Rabi model with a Kerr term: bounds on ⟨σz⟩

A doublet (σz = ±1, σ₊ = σ₋† = |↑⟩⟨↓|) couples to an untruncated oscillator a. In units of a's quantum,
H = a†a + 0.1σz + 0.1a†²a² + 1.5(a + a†)(σ₊ + σ₋).
Enclose ⟨σz⟩ in the lowest of the states that H connects to |0,↓⟩ (no quanta).

Bounds are rounded outwards (lower ones down, upper ones up), and pivots are rounded down. Widths come from the printed numbers.

aσ₊ annihilates |0,↓⟩, and a†σ₊ and a†σ₋ alternately generate |0,↓⟩, |1,↑⟩, |2,↓⟩, |3,↑⟩, |4,↓⟩, …. In this chain d(n) = ⟨n|H|n⟩ and β(n) = ⟨n−1|H|n⟩², counting sites from 0.
|2j,↓⟩: d(2j) = 2j − 0.1 + 0.1(2j)(2j−1) = 0.4j² + 1.8j − 0.1, β(2j) = 2.25(2j).
|2j+1,↑⟩: d(2j+1) = (2j+1) + 0.1 + 0.1(2j+1)(2j) = 0.4j² + 2.2j + 1.1, β(2j+1) = 2.25(2j+1).
Thus d = −0.1, 1.1, 2.1, 3.7, 5.1, 7.1, 8.9, 11.3, … and β = 0, 2.25, 4.5, 6.75, 9, 11.25, 13.5, 15.75, ….

The lowest state is a trial state for H + εσz, whose lowest level therefore obeys E(ε) ≤ E(0) + ε⟨σz⟩. So E(0) is needed from above, and E(±ε) from below. The state ψ = (80, −100, 88, −56, 30, −13, 5, −1) has Σψ² = 28375 and Σdψ² = −640 + 11000 + 16262.4 + 11603.2 + 4590 + 1199.9 + 222.5 + 11.3 = 44249.3, and the links subtract 2(8000√2.25 + 8800√4.5 + 4928√6.75 + 1680√9 + 390√11.25 + 65√13.5 + 5√15.75) ≥ 100155.4, so ⟨H⟩ ≤ (44249.3 − 100155.4)/28375 ≤ −1.9702. Its own value of σz, (−6400 + 10000 − 7744 + 3136 − 900 + 169 − 25 + 1)/28375 ≈ −0.0621, is no bound.

For ε = 0.05, d(2j) = 0.4j² + 1.8j − 0.15 and d(2j+1) = 0.4j² + 2.2j + 1.15. For any weight q > 0, a link can lower the energy by at most qψ(n)² + (β/q)ψ(n−1)², by a completed square. So H ≥ diag R, with R(n) = d(n) − q(n) − β(n+1)/q(n+1) and q(0) = 0. The weights q(2j) = 1.25(2j) and q(2j+1) = 1.25(2j+1) give
R(2j) = 0.4j² + 1.8j − 0.15 − 1.25(2j) − 1.8 = 0.4j² − 0.7j − 1.95,
R(2j+1) = 0.4j² + 2.2j + 1.15 − 1.25(2j+1) − 1.8 = 0.4j² − 0.3j − 1.9.
Beyond site 7, R(n) ≥ R(8) = 1.65 ≥ x = −1.9742, so there the pivots of H − x, eliminated inwards by p(n) = d(n) − x − β(n+1)/p(n+1), are at least q(n). From q(8) = 10, rounding down:
p(7): 13.3242 − 18/10 → 11.5242
p(6): 10.8242 − 15.75/11.5242 → 9.4575
p(5): 9.1242 − 13.5/9.4575 → 7.6967
p(4): 7.0242 − 11.25/7.6967 → 5.5625
p(3): 5.7242 − 9/5.5625 → 4.1062
p(2): 4.0242 − 6.75/4.1062 → 2.3803
p(1): 3.1242 − 4.5/2.3803 → 1.2336
p(0): 1.8242 − 2.25/1.2336 → 0.0002
All are positive, so E(0.05) ≥ −1.9742.

For ε = −0.05, d(2j) = 0.4j² + 1.8j − 0.05 and d(2j+1) = 0.4j² + 2.2j + 1.05. The same q gives R(2j) = 0.4j² − 0.7j − 1.85 and R(2j+1) = 0.4j² − 0.3j − 2. Beyond site 7, R(n) ≥ R(8) = 1.75 ≥ x = −1.968, and from q(8) = 10:
p(7): 13.218 − 18/10 → 11.418
p(6): 10.918 − 15.75/11.418 → 9.5385
p(5): 9.018 − 13.5/9.5385 → 7.6026
p(4): 7.118 − 11.25/7.6026 → 5.6382
p(3): 5.618 − 9/5.6382 → 4.0217
p(2): 4.118 − 6.75/4.0217 → 2.4396
p(1): 3.018 − 4.5/2.4396 → 1.1734
p(0): 1.918 − 2.25/1.1734 → 0.0004
So E(−0.05) ≥ −1.968.

Hence ⟨σz⟩ ≥ (−1.9742 + 1.9702)/0.05 = −0.08 and ⟨σz⟩ ≤ (−1.9702 + 1.968)/0.05 = −0.044. With more digits in the energies:
last site kept | ε | lower | upper | width/range of σz
3 | ±0.1 | −1.56 | 1.51 | 1.5
3 | ±0.01 | −15.2 | 15.2 | 15
3 | ±0.001 | −152 | 152 | 152
7 | ±0.1 | −0.081 | −0.043 | 0.019
7 | ±0.01 | −0.081 | −0.043 | 0.019
7 | ±0.001 | −0.23 | 0.11 | 0.17
12 | ±0.1 | −0.080 | −0.045 | 0.018
12 | ±0.01 | −0.0640 | −0.0605 | 0.0018
12 | ±0.001 | −0.06241 | −0.06206 | 1.8e-4

The curvature −E″(0) ≈ 0.34 adds about 0.34|ε| to the width at small ε, while errors in the energies are divided by |ε|. From the row with last site 12 and ε = ±0.001, −0.06241 ≤ ⟨σz⟩ ≤ −0.06206.